Proving the ground-state spin of a seven-site cluster with 10 bonds as a hopping varies

The seven sites have one orbital each, and the 10 bonds are 1–2–…–7, 1–4, 1–6, 3–5 and 3–6. The Hamiltonian is H = −t Σ hᵢⱼ + U Σ nᵢ↑nᵢ↓, where hᵢⱼ = Σσ (c†ᵢσ cⱼσ + h.c.) hops along a bond. Here t = −1 and U = 8, so energies are in units of |t|.

Let H(λ) be this Hamiltonian with the hopping on 3–4 multiplied by λ. E(S) is the finite model's lowest energy with six electrons and total spin S. Which spin is lowest at each point of 1 ≤ λ ≤ 2?

Lower bounds are rounded down, intervals where the spin is proved are rounded inwards, and those that contain a crossing outwards. Percentages come from the printed intervals.

Values on a grid prove nothing in between, but each E is a minimum of functions linear in λ, and so is concave. It therefore lies above the chord through any two lower bounds, between their points, and below the straight line ⟨H(λ)⟩ of any one trial state, whose slope is that state's hopping energy on the scaled bonds per unit λ. The lower bounds below come from verified Cholesky factorizations (the numbers of multiplets are 490 for S = 0 and 588 for S = 1; 0.8 s in all), and the lines from the lowest state at each point, rounded upwards.

λ | E(0) ≥ | line above E(0) | E(1) ≥ | line above E(1) | other spins ≥
1 | −4.3923 | −4.1883 − 0.2039λ | −4.2048 | −3.6321 − 0.5725λ | −3.8100
1.5 | −4.5583 | −3.8747 − 0.4556λ | −4.5488 | −3.3443 − 0.8029λ | −4.1278
1.55 | −4.5817 | −3.8364 − 0.4807λ | −4.5895 | −3.3096 − 0.8256λ | −4.1710
2 | −4.9085 | −2.5608 − 1.1737λ | −5.0068 | −2.9494 − 1.0286λ | −4.6122

The lines above E(0) from λ = 1 and 1.5 meet at λ ≈ 1.2459, at a height of −4.4423. The nearest rival chord, under E(1), is at −4.3740 there and clears both ends too, so S = 0 on that whole interval. Between λ = 1.5 and 1.55, the chord under E(1) minus the line −3.8747 − 0.4556λ above E(0) goes from 0.0093 to −0.00862, which gives S = 0 from 1.5 up to 1.525. Between λ = 1.55 and 1.5, the chord under E(0) minus the line −3.3096 − 0.8256λ above E(1) goes from 0.00758 to −0.0103, which gives S = 1 from 1.55 down to 1.5289. The points were chosen one at a time, each near the middle of a long stretch that was still open. Using every interval's chords and the lines from its two ends, they decide this much:

point added | proved | share of the range left open
1 and 2 | S = 0 on (1, 1.31); S = 1 on (1.81, 2) | 50%
1.5 | S = 0 on (1, 1.52); S = 1 on (1.6, 2) | 8.0%
1.55 | S = 0 on (1, 1.5259); S = 1 on (1.5289, 2) | 0.30%

The singlet and the triplet cross somewhere in 1.5259 ≤ λ ≤ 1.5289. At λ = 1.55 their lines' slopes are −0.4807 and −0.8256, so raising λ favours the triplet.